A lower bound worked in full for sulfur difluoride (SF₂) with F1–S–F2 at 165°, (4e, 4o)

The model geometry is C2v, with these bond lengths in Å: each S–F 1.61. Angle: F1–S–F2 99°. From there the angle F1–S–F2 is set to 165°. H is the Coulomb Hamiltonian of 4 electrons in the 4 natural orbitals of a ¹A₁ CASSCF/def2-SVP solution, with 15 inner orbitals (7 a₁, 1 a₂, 3 b₁, 4 b₂) kept full.

Orbitals (C2v labels; main atomic weights):
1 (b₂): σ(S–F); F 2p 83%, S 3p 14%
2 (a₁): in-plane π(S–F); F 2p 68%, S 3p 24%
3 (a₁): in-plane π*(S–F); S 3p 62%, F 2p 23%, non-valence 11%
4 (b₂): σ*(S–F); S 3p 49%, F 2p 17%, non-valence 27%

With E_pq = Σ_σ a†_pσ a_qσ, and leaving out the constant energy of the nuclei and inner orbitals, H = Σ h_pq E_pq + ½ Σ (pq|rs)(E_pq E_rs − δ_qr E_ps). The integrals below, rounded to whole millihartrees (mEh), define this finite model, whose lower bounds say nothing about the continuum. Those not related to them by permutation symmetry are zero.
h₁₁ = −1992, h₂₂ = −1837, h₃₃ = −1337, h₄₄ = −1055, h₁₄ = 97, h₂₃ = −151
(11|11) = 504, (22|22) = 462, (33|33) = 464, (44|44) = 533, (11|22) = 472, (11|33) = 445, (11|44) = 492, (22|33) = 439, (22|44) = 472, (33|44) = 476
(12|12) = 233, (13|13) = 107, (14|14) = 99, (23|23) = 106, (24|24) = 99, (34|34) = 138
(11|14) = −76, (11|23) = 99, (12|13) = 133, (12|24) = −123, (12|34) = −168, (13|24) = −100, (13|34) = −92, (14|22) = −68, (14|23) = −92, (14|33) = −32, (14|44) = −41, (22|23) = 72, (23|33) = 31, (23|44) = 62, (24|34) = 89

Enclose its lowest singlet energy E by a trial state and a certificate short enough to check.

Energy bounds are rounded outwards (lower ones down, upper ones up), and floors on eigenvalues and the certificate's constant are rounded down. Gaps come from the printed energies.

The determinant Φ with occupations |2200⟩ has E₀ = 2h₁₁ + 2h₂₂ + (11|11) + (22|22) + 4(11|22) − 2(12|12) = −5270. These orthogonal functions have its spin:
E₃₂²Φ/2, with coupling to Φ (23|23) = 106, lies −2h₂₂ + 2h₃₃ − (22|22) + (33|33) − 4(11|22) + 4(11|33) + 2(12|12) − 2(13|13) = 1146 above it
E₃₁E₄₂Φ, with squared norm 4 and coupling to Φ 4(13|24) − 2(14|23) = −216
E₄₁²Φ/2, with coupling to Φ (14|14) = 99
E₃₁²Φ/2, with coupling to Φ (13|13) = 107
E₄₂²Φ/2, with coupling to Φ (24|24) = 99
On Φ and these, H − E₀ has the lower triangle [0; 106, 1146; −216, 520, 7052; 99, 0, 520, 2171; 107, 233, −64, 138, 1392; 99, 138, −64, 233, 0, 1983]. The coefficients 1, −0.09, 0.04, −0.05, −0.05, −0.04 give E ≤ −5270 − 32.8845/1.0211 ≤ −5302.20. Full CI, which is numerically exact, gives E ≤ −5322.545, so the correlation energy E₀ − E is 52.545 mEh.

On 4 electrons, H is a sum over pairs of K = (h + h′)/3 + v, where h and h′ act on the pair's two electrons and v is their repulsion. A singlet has on average 3 singlet and 3 triplet pairs. Each costs at least K's lowest eigenvalue for its spin (the D condition). The normalized pair 11 has 2×(−1992)/3 + 504 = −824.0, and 12 has (−1992 − 1837)/3 + 472 ± 233. Here are K's blocks, as rounded lower triangles, each with a floor on its eigenvalues that was proved by exact elimination.
Singlet 11, 14, 22, 23, 33, 44: [−824.0; −61.8, −424.7; 233.0, −173.9, −762.7; 188.1, −268.0, 30.6, −513.0; 107.0, −130.1, 106.0, −27.3, −427.3; 99.0, −12.3, 99.0, 125.9, 138.0, −170.3] ≥ −1089.0
Singlet 12, 13, 24, 34: [−571.3; 181.7, −557.7; −158.7, −260.0, −393.0; −192.0, −91.7, 100.7, −183.3] ≥ −779.4
Triplet 12, 13, 24, 34: [−1037.3; −84.3, −771.7; −87.3, −76.0, −591.0; −8.0, −92.3, −77.3, −459.3] ≥ −1089.1
Triplet 14, 23: [−622.7; −68.0, −725.0] ≥ −759.0
So E ≥ −3×1089.0 − 3×1089.1 = −6534.3, a gap of 2306% of the correlation energy.

Holes give the Q condition. The full shell has the Fock elements F₁₁ = −1992 + 504 + 2×472 − 233 + 2×445 − 107 + 2×492 − 99 = 891, F₂₂ = −1837 + 462 + 2×472 − 233 + 2×439 − 106 + 2×472 − 99 = 953, F₃₃ = −1337 + 464 + 2×445 − 107 + 2×439 − 106 + 2×476 − 138 = 1496, F₄₄ = −1055 + 533 + 2×492 − 99 + 2×472 − 99 + 2×476 − 138 = 2022, F₁₄ = −5 and F₂₃ = 52, and the energy tr(h + F) = −859. Its 4 holes have −F for h and the same repulsion, and form 3 singlet and 3 triplet pairs.
Singlet 11, 14, 22, 23, 33, 44: [−90.0; −105.1, −380.0; 233.0, −173.9, −173.3; 188.1, −268.0, 77.3, −271.3; 107.0, −130.1, 106.0, 19.3, −533.3; 99.0, −55.6, 99.0, 125.9, 138.0, −815.0] ≥ −899.7
Singlet 12, 13, 24, 34: [90.3; 214.7, −243.7; −189.3, −260.0, −420.7; −192.0, −122.3, 133.7, −558.7] ≥ −653.6
Triplet 12, 13, 24, 34: [−375.7; −51.3, −457.7; −56.7, −76.0, −618.7; −8.0, −61.7, −44.3, −834.7] ≥ −860.3
Triplet 14, 23: [−578.0; −68.0, −483.3] ≥ −613.6
So E ≥ −859 − 3×899.7 − 3×860.3 = −6139.0, a gap of 1554%.

Subtracting squares first does better. Let γ_pq = ⟨E_pq⟩ and Γ_pq,rs = Σ_στ ⟨a†_pσ a†_qτ a_sτ a_rσ⟩ = Γ_qp,sr = Γ_rs,pq in a real state, so that ⟨H⟩ = Σ h_pq γ_pq + ½ Σ (pr|qs) Γ_pq,rs. ‖B‖² is ⟨B†B⟩ summed over any spin components, P†_pq = a†_p↑a†_q↓ + a†_q↑a†_p↓ (one term if p = q), and σ_pq = a†_p σ a_q with Pauli's matrices.
s₁ = ‖P†₁₂ + 0.48P†₁₃ − 0.41P†₂₄ − 0.13P†₃₄‖² = 2.8308 − 1.2304γ₁₁ − 1.1681γ₂₂ − 0.2473γ₃₃ − 0.185γ₄₄ + 0.9448γ₁₄ − 1.0666γ₂₃ + Γ₁₂,₁₂ + Γ₁₂,₂₁ + 0.2304Γ₁₃,₁₃ + 0.2304Γ₁₃,₃₁ + 0.1681Γ₂₄,₂₄ + 0.1681Γ₂₄,₄₂ + 0.0169Γ₃₄,₃₄ + 0.0169Γ₃₄,₄₃ + 0.96Γ₁₂,₁₃ − 0.82Γ₁₂,₂₄ + 0.96Γ₁₂,₃₁ − 0.26Γ₁₂,₃₄ − 0.82Γ₁₂,₄₂ − 0.26Γ₁₂,₄₃ − 0.3936Γ₁₃,₂₄ − 0.1248Γ₁₃,₃₄ − 0.3936Γ₁₃,₄₂ − 0.1248Γ₁₃,₄₃ + 0.1066Γ₂₄,₃₄ + 0.1066Γ₂₄,₄₃
s₂ = ‖P†₁₁ + 0.95P†₂₂ + 0.16P†₃₃ + 0.13P†₄₄‖² = 1.945 − γ₁₁ − 0.9025γ₂₂ − 0.0256γ₃₃ − 0.0169γ₄₄ + 0.5Γ₁₁,₁₁ + 0.45125Γ₂₂,₂₂ + 0.0128Γ₃₃,₃₃ + 0.00845Γ₄₄,₄₄ + 0.95Γ₁₁,₂₂ + 0.16Γ₁₁,₃₃ + 0.13Γ₁₁,₄₄ + 0.152Γ₂₂,₃₃ + 0.1235Γ₂₂,₄₄ + 0.0208Γ₃₃,₄₄
s₃ = ‖P†₁₁ + 0.76P†₂₃ − 0.72P†₁₄ + 0.09P†₃₃‖² = 3.2001 − 1.5184γ₁₁ − 0.5776γ₂₂ − 0.5857γ₃₃ − 0.5184γ₄₄ + 1.44γ₁₄ − 0.1368γ₂₃ + 0.5Γ₁₁,₁₁ + 0.5184Γ₁₄,₁₄ + 0.5184Γ₁₄,₄₁ + 0.5776Γ₂₃,₂₃ + 0.5776Γ₂₃,₃₂ + 0.00405Γ₃₃,₃₃ − 1.44Γ₁₁,₁₄ + 1.52Γ₁₁,₂₃ + 0.09Γ₁₁,₃₃ − 1.0944Γ₁₄,₂₃ − 1.0944Γ₁₄,₃₂ − 0.1296Γ₁₄,₃₃ + 0.1368Γ₂₃,₃₃
s₄ = ‖P†₂₂ − 0.77P†₁₄ + 0.69P†₂₃ + 0.09P†₃₃‖² = 3.1461 − 0.5929γ₁₁ − 1.4761γ₂₂ − 0.4842γ₃₃ − 0.5929γ₄₄ − 1.5042γ₂₃ + 0.5929Γ₁₄,₁₄ + 0.5929Γ₁₄,₄₁ + 0.5Γ₂₂,₂₂ + 0.4761Γ₂₃,₂₃ + 0.4761Γ₂₃,₃₂ + 0.00405Γ₃₃,₃₃ − 1.54Γ₁₄,₂₂ − 1.0626Γ₁₄,₂₃ − 1.0626Γ₁₄,₃₂ − 0.1386Γ₁₄,₃₃ + 1.38Γ₂₂,₂₃ + 0.09Γ₂₂,₃₃ + 0.1242Γ₂₃,₃₃
s₅ = ‖σ₁₁ + 0.66σ₂₂‖² = 3γ₁₁ + 1.3068γ₂₂ − 3Γ₁₁,₁₁ − 1.32Γ₁₂,₁₂ − 2.64Γ₁₂,₂₁ − 1.3068Γ₂₂,₂₂
s₆ = ‖σ₁₄ − 0.78σ₂₃ + 0.14σ₃₂ − 0.12σ₄₁‖² = 0.0432γ₁₁ + 0.0588γ₂₂ + 1.8252γ₃₃ + 3γ₄₄ − 2.0288Γ₁₄,₁₄ − 1.0144Γ₁₄,₄₁ − 1.256Γ₂₃,₂₃ − 0.628Γ₂₃,₃₂ + 0.72Γ₁₁,₄₄ − 0.9344Γ₁₂,₃₄ − 0.4672Γ₁₂,₄₃ + 3.1872Γ₁₃,₂₄ + 1.5936Γ₁₃,₄₂ + 0.6552Γ₂₂,₃₃
s₇ = ‖σ₂₄ − 0.87σ₁₃ + 0.13σ₃₁ − 0.11σ₄₂‖² = 0.0507γ₁₁ + 0.0363γ₂₂ + 2.2707γ₃₃ + 3γ₄₄ − 1.5476Γ₁₃,₁₃ − 0.7738Γ₁₃,₃₁ − 2.0242Γ₂₄,₂₄ − 1.0121Γ₂₄,₄₂ + 0.6786Γ₁₁,₃₃ − 0.4514Γ₁₂,₃₄ − 0.9028Γ₁₂,₄₃ + 3.5372Γ₁₄,₂₃ + 1.7686Γ₁₄,₃₂ + 0.66Γ₂₂,₄₄
s₈ = ‖P†₁₃ − 0.71P†₁₂ − 0.58P†₂₄ + 0.07P†₃₄‖² = 3.6908 − 1.5041γ₁₁ − 0.8405γ₂₂ − 1.0049γ₃₃ − 0.3413γ₄₄ − 0.9636γ₁₄ + 1.5012γ₂₃ + 0.5041Γ₁₂,₁₂ + 0.5041Γ₁₂,₂₁ + Γ₁₃,₁₃ + Γ₁₃,₃₁ + 0.3364Γ₂₄,₂₄ + 0.3364Γ₂₄,₄₂ + 0.0049Γ₃₄,₃₄ + 0.0049Γ₃₄,₄₃ − 1.42Γ₁₂,₁₃ + 0.8236Γ₁₂,₂₄ − 1.42Γ₁₂,₃₁ − 0.0994Γ₁₂,₃₄ + 0.8236Γ₁₂,₄₂ − 0.0994Γ₁₂,₄₃ − 1.16Γ₁₃,₂₄ + 0.14Γ₁₃,₃₄ − 1.16Γ₁₃,₄₂ + 0.14Γ₁₃,₄₃ − 0.0812Γ₂₄,₃₄ − 0.0812Γ₂₄,₄₃
s₉ = ‖E₂₄ − 0.74E₁₃ − 0.15E₃₁ + 0.13E₄₂‖² = 0.0225γ₁₁ + 0.0169γ₂₂ + 0.5476γ₃₃ + γ₄₄ + 0.5701Γ₁₃,₃₁ + 1.0169Γ₂₄,₄₂ + 0.222Γ₁₁,₃₃ − 0.4924Γ₁₂,₃₄ − 1.519Γ₁₄,₃₂ + 0.26Γ₂₂,₄₄

In ⟨H⟩ − 289s₁ − 241.9s₂ − 162s₃ − 143s₄ − 22.1s₅ − 57.4s₆ − 49.2s₇ − 17s₈ − 24s₉, these coefficients change:
constant: −2.8308×289 − 1.945×241.9 − 3.2001×162 − 3.1461×143 − 3.6908×17 ≥ −2319.65
γ₁₁: −1992 + 1.2304×289 + 241.9 + 1.5184×162 + 0.5929×143 − 3×22.1 − 0.0432×57.4 − 0.0507×49.2 + 1.5041×17 − 0.0225×24 ≈ −1109.99
γ₂₂: −1837 + 1.1681×289 + 0.9025×241.9 + 0.5776×162 + 1.4761×143 − 1.3068×22.1 − 0.0588×57.4 − 0.0363×49.2 + 0.8405×17 − 0.0169×24 ≈ −996.61
γ₃₃: −1337 + 0.2473×289 + 0.0256×241.9 + 0.5857×162 + 0.4842×143 − 1.8252×57.4 − 2.2707×49.2 + 1.0049×17 − 0.5476×24 ≈ −1307.76
γ₄₄: −1055 + 0.185×289 + 0.0169×241.9 + 0.5184×162 + 0.5929×143 − 3×57.4 − 3×49.2 + 0.3413×17 − 24 ≈ −1166.68
γ₁₄: 194 − 0.9448×289 − 1.44×162 + 0.9636×17 ≈ −295.95
γ₂₃: −302 + 1.0666×289 + 0.1368×162 + 1.5042×143 − 1.5012×17 ≈ 217.99
Γ₁₁,₁₁: 252 − 0.5×241.9 − 0.5×162 + 3×22.1 = 116.35
Γ₁₂,₁₂: 472 − 289 + 1.32×22.1 − 0.5041×17 ≈ 203.6
Γ₁₂,₂₁: 233 − 289 + 2.64×22.1 − 0.5041×17 ≈ −6.23
Γ₁₃,₁₃: 445 − 0.2304×289 + 1.5476×49.2 − 17 ≈ 437.56
Γ₁₃,₃₁: 107 − 0.2304×289 + 0.7738×49.2 − 17 − 0.5701×24 ≈ 47.8
Γ₁₄,₁₄: 492 − 0.5184×162 − 0.5929×143 + 2.0288×57.4 ≈ 439.69
Γ₁₄,₄₁: 99 − 0.5184×162 − 0.5929×143 + 1.0144×57.4 ≈ −11.54
Γ₂₂,₂₂: 231 − 0.45125×241.9 − 0.5×143 + 1.3068×22.1 ≈ 79.22
Γ₂₃,₂₃: 439 − 0.5776×162 − 0.4761×143 + 1.256×57.4 ≈ 349.44
Γ₂₃,₃₂: 106 − 0.5776×162 − 0.4761×143 + 0.628×57.4 ≈ −19.61
Γ₂₄,₂₄: 472 − 0.1681×289 + 2.0242×49.2 − 0.3364×17 ≈ 517.29
Γ₂₄,₄₂: 99 − 0.1681×289 + 1.0121×49.2 − 0.3364×17 − 1.0169×24 ≈ 70.09
Γ₃₃,₃₃: 232 − 0.0128×241.9 − 0.00405×162 − 0.00405×143 ≈ 227.67
Γ₃₄,₃₄: 476 − 0.0169×289 − 0.0049×17 ≈ 471.03
Γ₃₄,₄₃: 138 − 0.0169×289 − 0.0049×17 ≈ 133.03
Γ₄₄,₄₄: 266.5 − 0.00845×241.9 ≈ 264.46
Γ₁₁,₁₄: −152 + 1.44×162 = 81.28
Γ₁₁,₂₂: 233 − 0.95×241.9 ≈ 3.2
Γ₁₁,₂₃: 266 − 1.52×162 = 19.76
Γ₁₁,₃₃: 107 − 0.16×241.9 − 0.09×162 − 0.6786×49.2 − 0.222×24 ≈ 15
Γ₁₁,₄₄: 99 − 0.13×241.9 − 0.72×57.4 ≈ 26.23
Γ₁₂,₁₃: 198 − 0.96×289 + 1.42×17 = −55.3
Γ₁₂,₂₄: −246 + 0.82×289 − 0.8236×17 ≈ −23.02
Γ₁₂,₃₁: 266 − 0.96×289 + 1.42×17 = 12.7
Γ₁₂,₃₄: −200 + 0.26×289 + 0.9344×57.4 + 0.4514×49.2 + 0.0994×17 + 0.4924×24 ≈ −35.51
Γ₁₂,₄₂: −136 + 0.82×289 − 0.8236×17 ≈ 86.98
Γ₁₂,₄₃: −184 + 0.26×289 + 0.4672×57.4 + 0.9028×49.2 + 0.0994×17 ≈ −35.94
Γ₁₃,₂₄: −336 + 0.3936×289 − 3.1872×57.4 + 1.16×17 ≈ −385.47
Γ₁₃,₃₄: −184 + 0.1248×289 − 0.14×17 ≈ −150.31
Γ₁₃,₄₂: −184 + 0.3936×289 − 1.5936×57.4 + 1.16×17 ≈ −142
Γ₁₃,₄₃: −64 + 0.1248×289 − 0.14×17 ≈ −30.31
Γ₁₄,₂₂: −246 + 1.54×143 = −25.78
Γ₁₄,₂₃: −336 + 1.0944×162 + 1.0626×143 − 3.5372×49.2 ≈ −180.79
Γ₁₄,₃₂: −200 + 1.0944×162 + 1.0626×143 − 1.7686×49.2 + 1.519×24 ≈ 78.69
Γ₁₄,₃₃: −184 + 0.1296×162 + 0.1386×143 ≈ −143.19
Γ₂₂,₂₃: 144 − 1.38×143 = −53.34
Γ₂₂,₃₃: 106 − 0.152×241.9 − 0.09×143 − 0.6552×57.4 ≈ 18.75
Γ₂₂,₄₄: 99 − 0.1235×241.9 − 0.66×49.2 − 0.26×24 ≈ 30.41
Γ₂₃,₃₃: 62 − 0.1368×162 − 0.1242×143 ≈ 22.08
Γ₂₄,₃₄: 124 − 0.1066×289 + 0.0812×17 ≈ 94.57
Γ₂₄,₄₃: 178 − 0.1066×289 + 0.0812×17 ≈ 148.57
Γ₃₃,₄₄: 138 − 0.0208×241.9 ≈ 132.97
Sharing each, unrounded, among its equal moments gives new integrals, and a new K.
Singlet 11, 14, 22, 23, 33, 44: [−507.30; −12.28, −330.74; 3.20, −18.23, −505.96; 13.97, −51.05, 13.66, −438.29; 15.00, −101.25, 18.75, 66.99, −416.50; 26.23, −127.74, 30.41, 125.87, 132.97, −248.87] ≥ −510.27
Singlet 12, 13, 24, 34: [−504.82; 15.03, −320.56; −17.35, −263.74, −133.72; −35.72, −139.64, 157.90, −220.75] ≥ −510.04
Triplet 12, 13, 24, 34: [−492.37; 2.33, −416.16; −5.68, −121.74, −273.90; 0.21, −10.68, 9.33, −486.81] ≥ −492.61
Triplet 14, 23: [−307.66; −129.74, −399.08] ≥ −490.93
So E ≥ −2319.65 − 3×510.27 − 3×492.61 = −5328.29, a gap of 11%, and with the short trial state −5328.29 ≤ E ≤ −5302.20.

What each square buys, with the weights optimized afresh each time:
square | E ≥ with those up to it | E ≥ with all but it
s₁ | −5904 | −5970
s₂ | −5644 | −5770
s₃ | −5506.4 | −5533
s₄ | −5409.2 | −5467.5
s₅ | −5376.6 | −5366.0
s₆ | −5364.1 | −5354.9
s₇ | −5342.4 | −5352.6
s₈ | −5333.9 | −5341.5
s₉ | −5327.3 | −5333.9

A semidefinite program over all squares of aa, a†a† and a†a (DQG) certifies −5322.784 (a gap of 0.45%, in 0.03 s). Adding T1 and T2′, the sums of two squares of cubic operators whose three-electron terms cancel, gives −5322.546 (exact but for rounding).